A moment hierarchy for spins 1 on a wheel of 14 with spokes to alternate sites

All 15 sites have spin s = 1. H = Σ J Sᵢ·Sⱼ over 21 bonds:
J = 1 on the path 1–2–…–14, 1–14, 1–15, 3–15, 5–15, 7–15, 9–15, 11–15, 13–15
It has 1.4×10⁷ states and 14 site symmetries. Enclose its ground-state energy E₀.

Bounds are rounded outwards (lower ones down, upper ones up). Gaps and percentages come from the printed bounds.

Luttinger–Tisza. As a matrix, J + diag(μ) ⪰ 0 for μ = 3 on {1,3,5,7,9,11,13}, 2 on {2,4,6,8,10,12,14} and 7 on {15}. Then H + ½Σ μSᵢ² is a sum of squares, and E₀ ≥ −½Σ μ s(s+1) = −½(7×3×2 + 7×2×2 + 7×2) ≥ −42.000. With s² instead, unentangled states have ⟨H⟩ ≥ −21.000.

Or split H into solvable pieces and their symmetry images, and add up the minima. S(A) sums the spins on the sites A:
  S₁·S(2,14,15) ≥ −1×(3 + 1) = −4 [7 images]
So E₀ ≥ −7×4 = −28. Luttinger–Tisza's optimum would make S₁·S(2,14,15) ≈ −6.0, below its minimum.

From above, couple spins of sizes a and b to c (a ⊗ b → c), step by step. In a coupled state Sᵢ acts as gᵢS(A) (projection theorem), with g = 1 at first. Joining A to B adds the energy K times the product S(A)·S(B), where K = Σ J gᵢgⱼ over the bonds between them:
  Align S(1,3,5,7) to 4: g = 1/4.
  Align S(2,4,6,8,14,15) to 6: g = 1/6.
  S(1,3,5,7) with S(2,4,6,8,14,15), 4 ⊗ 6 → 2: product (6 − 20 − 42)/2 = −28, K = 12×1×(1/6)×(1/4) = 0.5, energy −14; g scales by (20 − 28)/6 = −4/3 and 7/3.
  S(1…8,14,15) with S₁₀, 2 ⊗ 1 → 3: product (12 − 6 − 2)/2 = 2, K = 0, energy 0; g scales by (6 + 2)/12 = 2/3 and 1/3.
  S(1…8,10,14,15) with S₉, 3 ⊗ 1 → 2: product (6 − 12 − 2)/2 = −4, K = 2×1×(7/27) + 1×(1/3) = 23/27, energy −92/27; g scales by (12 − 4)/6 = 4/3 and −1/3.
  S(1…10,14,15) with S₁₂, 2 ⊗ 1 → 3: product (12 − 6 − 2)/2 = 2, K = 0, energy 0; g scales by (6 + 2)/12 = 2/3 and 1/3.
  S(1…10,12,14,15) with S₁₃, 3 ⊗ 1 → 2: product (6 − 12 − 2)/2 = −4, K = 1×(1/3) + 2×1×(56/243) = 193/243, energy −772/243; g scales by (12 − 4)/6 = 4/3 and −1/3.
  S(1…10,12,13,14,15) with S₁₁, 2 ⊗ 1 → 1: product (2 − 6 − 2)/2 = −3, K = 1×(32/81) + 1×(4/9) + 1×(224/729) = 836/729, energy −836/243.
So E₀ ≤ −14 − 92/27 − 772/243 − 836/243 = −1946/81, with S = 1.

Matrix-product states of spin 1 keeping 10, 30, 100 and 300 multiplets (4 s) certify E₀ ≤ −26.172, −26.258, −26.261 and −26.261. From below, minimize ⟨H⟩ over moments that obey ⟨O†O⟩ ≥ 0 for O in a growing span of operators, and two commutator conditions that any ground state meets. Quadratics are Sᵢ·Sⱼ, Sᵢ×Sⱼ and the symmetric traceless tensors SᵢᵃSⱼᵇ (also with i = j). Gaps are relative to the best trial energy, −26.261:
  the identity and the 15 spins, which is Luttinger–Tisza with the best μ (12 moments, <0.1 s): E₀ ≥ −42.000, gap 60%
  + quadratics on the 21 bonds (91 moments, <0.1 s): E₀ ≥ −27.156, gap 3.4%
  + quadratics on 56 pairs within distance 2 (292 moments, 0.2 s): E₀ ≥ −26.569, gap 1.2%
  + quadratics on all 105 pairs (456 moments, 0.7 s): E₀ ≥ −26.486, gap 0.86%
  + ⟨[H, Sᵢ·Sⱼ×Sₖ]⟩ = 0 (456 moments, 0.7 s): E₀ ≥ −26.473, gap 0.81%
  + ⟨[O†, [H, O]]⟩ ≥ 0 (456 moments, 2 s): E₀ ≥ −26.426, gap 0.63%
  + Sᵢ(Sⱼ·Sₖ) and Sᵢ·Sⱼ×Sₖ on connected sites (1412 moments, 5 s): E₀ ≥ −26.300, gap 0.15%
So −1.7534 ≤ E₀/15 ≤ −1.7507. Entanglement gains at least −21 + 26.261 = 5.261, and the enclosure's width, 0.039, is 0.74% of that.

The quadratics gain 15.514 in reaching −26.486. That bound falls to −27.506 (7% of the gain lost) without Sᵢ·Sⱼ, falls to −31.816 (34% of the gain lost) without Sᵢ×Sⱼ and barely changes without the tensors.

Uncertified mean ⟨Sᵢ·Sⱼ⟩ in the last relaxation (trial state in brackets), for 77 of the 105 pairs:
  distance 1: −1.354 (−1.351) on 14 pairs like 1–2, −1.049 (−1.049) on 7 pairs like 1–15
  distance 2: 0.889 (0.890) on 7 pairs like 1–3, 0.761 (0.766) on 7 pairs like 1–5, 0.736 (0.744) on 7 pairs like 1–7, 0.888 (0.890) on 7 pairs like 2–4, 0.899 (0.901) on 7 pairs like 2–15
  distance 3: −0.823 (−0.828) on 14 pairs like 1–4
  distance 4: 0.759 (0.766) on 7 pairs like 2–6
The pieces' gap of 6.6% arises as the trial state's unrounded correlations give S₁·S(2,14,15) ≈ −3.75 against −4.

With ⟨H⟩ at most the trial energy, quadratics and commutators certify that in any ground state ⟨Sᵢ·Sⱼ⟩, averaged over the 7 pairs like 1–15, is in [−1.073, −1.006], below the unentangled limit −1. Likewise 1.4 ≤ S(S+1) ≤ 3.2, so the total spin is 1. As no loop is frustrated, Lieb–Mattis agrees.